Bounds on the magnetization of the ionic Hubbard model on the frustrated diamond chain at n = 1

Spin-½ electrons move on an infinite one-dimensional lattice with sites A, B and C in each cell. Each cell's bonds, with the far end's cell offset in brackets, are of two types:
  α (sides): A–B, A–C, B–A(1), C–A(1), with t = 1
  β (short diagonals): B–C, with t = −1
Coordination numbers are 4 for A, and 3 for B and C.

  H = −Σ_bonds t T_ij + Σ_sites [U d_i + ε n_i],

with T_ij = Σ_σ (c†_iσ c_jσ + h.c.), n_i = n_i↑ + n_i↓ and d_i = n_i↑ n_i↓. Here U = 16; ε = −1 on A; ε = 1 on B and C. There is n = 1 electron per site. Let m be twice the total Sᶻ per site, and e(m) the lowest energy per site at that m. How large can m be in a ground state, with and without a field term −b m?

Bounds are rounded outwards (lower ones down, upper ones up), the lines' intercepts down, trial values Φ up and the exact e(1) in the safe direction; a tiny safety margin can shift even round values. Percentages come from the printed numbers, and the percentage of saturation is rounded up.

Lower bounds come from Anderson's argument. In a symmetry-averaged state equivalent terms have equal means, so one cell of H − μ Σ n_i − 2bSᶻ has the same mean as any cluster operator h with the same total coefficient for each type of term. That mean is at least the lowest level of h over all particle numbers. The equivalent sites are B ~ C. The coefficients are optimized on the sites A0 B0 C0 A1, and then on A0 B0 C0 A1 B1 C1 A2 B2, there with T_ij and S_i·S_j allowed on further pairs (S_i the spin at i), in 86 s a point. Sites are named by position, so B1 is site B of cell 1. Upper bounds are from matrix-product states of bond dimension up to 56. The gap between the two is given relative to the energy 0.2060 that the lowest trial state gains over uncorrelated sites, filled at random so as to minimize just the on-site terms. These have energy 0.3333.

At m = 1/9, with sites numbered from 1 as listed, the coefficients on four sites, at μ = 13 and b = 0.08, round to
  h = −4(T_12 + T_13 + T_24 + T_34)/4 + T_23 + 16(d_1 + d_4)/2 + 32(d_2 + d_3)/2 − 14(n_1 + n_4)/2 − 24(n_2 + n_3)/2 − 0.16(Sᶻ_1 + Sᶻ_4)/2 − 0.32(Sᶻ_2 + Sᶻ_3)/2.
With 0, 1, 2, … electrons the lowest levels are about 0.00, −13.08, −24.98, −32.37, −38.953, −38.64, −37.91, −33.90, −28.00. The proved minimum gives e ≥ [−38.9534 + 13 × 3 + 0.08 × 1/3]/3 ≥ 0.0244.

At m = 7/9, the coefficients on four sites, at μ = 13 and b = 0.5, round to
  h = −4(T_12 + T_13 + T_24 + T_34)/4 + T_23 + 16(d_1 + d_4)/2 + 32(d_2 + d_3)/2 − 14(n_1 + n_4)/2 − 24(n_2 + n_3)/2 − (Sᶻ_1 + Sᶻ_4)/2 − 2(Sᶻ_2 + Sᶻ_3)/2.
The levels are about 0.00, −13.50, −25.79, −33.04, −39.500, −39.04, −37.92, −34.29, −28.00. The proved minimum gives e ≥ [−39.5001 + 13 × 3 + 0.5 × 7/3]/3 ≥ 0.2221. A separate certificate, not shown, has less rounded coefficients, and its own minimum over all particle numbers gives 0.2225.

The table's other lower bounds, including all those on 8 sites, come from separate certificates that are not shown. Unless stated otherwise, what follows uses the better lower bound in each row. Full polarization is m = 1. Each certificate holds at every m, as a line of slope b below e(m).
m | lower bound, 4 sites | lower bound, 8 sites | upper bound | gap | the better bound's line
0 | 0.0203 | 0.1246 | 0.1273 | 1.3% | 0.1246
1/9 | 0.0244 | 0.1245 | 0.1286 | 2.0% | 0.1245
1/3 | 0.0653 | 0.1253 | 0.1279 | 1.3% | 0.0883 + 0.111m
5/9 | 0.1171 | 0.1738 | 0.1787 | 2.4% | 0.011 + 0.293m
2/3 | 0.1672 | 0.2084 | 0.2116 | 1.6% | −0.0103 + 0.328m
7/9 | 0.2225 | 0.2468 | 0.2494 | 1.3% | −0.0558 + 0.389m
The fully polarized state is a single product state, with e(1) = 1/3 exactly.

Without a field, no line may lie above a trial energy at the ground state's m. Here the state with m = 0 reaches 0.1273, so m ≤ (0.1273 − 0.0883)/0.111 ≤ 0.36. That is 36% of saturation at most. By convexity and spin reversal e(0) is the minimum, so full polarization costs at least 0.3333 − 0.1273 = 0.206 and at most 0.3334 − 0.1246 = 0.2088 per site. To beat the state with m = 7/9, saturation needs b ≥ (0.3333 − 0.2494)/(2/9) ≥ 0.377.

In a field, m minimizes e − bm. A line a + sm and a trial value Φ of e − bm then require a + (s − b)m ≤ Φ.
  At b = 0.08 the state with m = 1/3 reaches 0.1013, so m ≥ (0.1013 − 0.1246)/(0 − 0.08) ≥ 0.29 and m ≤ (0.1013 − 0.0883)/(0.111 − 0.08) ≤ 0.42.
  At b = 0.16 the state with m = 1/3 reaches 0.0746, so m ≥ (0.0746 − 0.1246)/(0 − 0.16) ≥ 0.31 and m ≤ (0.0746 − 0.0110)/(0.293 − 0.16) ≤ 0.48.
  At b = 0.24 the state with m = 5/9 reaches 0.0454, so m ≥ (0.0454 − 0.0883)/(0.111 − 0.24) ≥ 0.33 and m ≤ (0.0454 + 0.0103)/(0.328 − 0.24) ≤ 0.64.
  At b = 0.32 the state with m = 2/3 reaches −0.0017, so m ≥ (−0.0017 − 0.0110)/(0.293 − 0.32) ≥ 0.47 and m ≤ (−0.0017 + 0.0558)/(0.389 − 0.32) ≤ 0.79.

Convexity also brackets the field that holds a given m between chords (lower limits under 0.01 are left out):
  m = 1/9: b ≤ (0.1279 − 0.1245)/(2/9) ≤ 0.02
  m = 1/3: b ≤ (0.1787 − 0.1253)/(2/9) ≤ 0.25
  m = 5/9: b ≥ (0.1738 − 0.1279)/(2/9) ≥ 0.20 and b ≤ (0.2116 − 0.1738)/(1/9) ≤ 0.35
  m = 2/3: b ≥ (0.2084 − 0.1787)/(1/9) ≥ 0.26 and b ≤ (0.2494 − 0.2084)/(1/9) ≤ 0.37
  m = 7/9: b ≥ (0.2468 − 0.2116)/(1/9) ≥ 0.31 and b ≤ (0.3334 − 0.2468)/(2/9) ≤ 0.39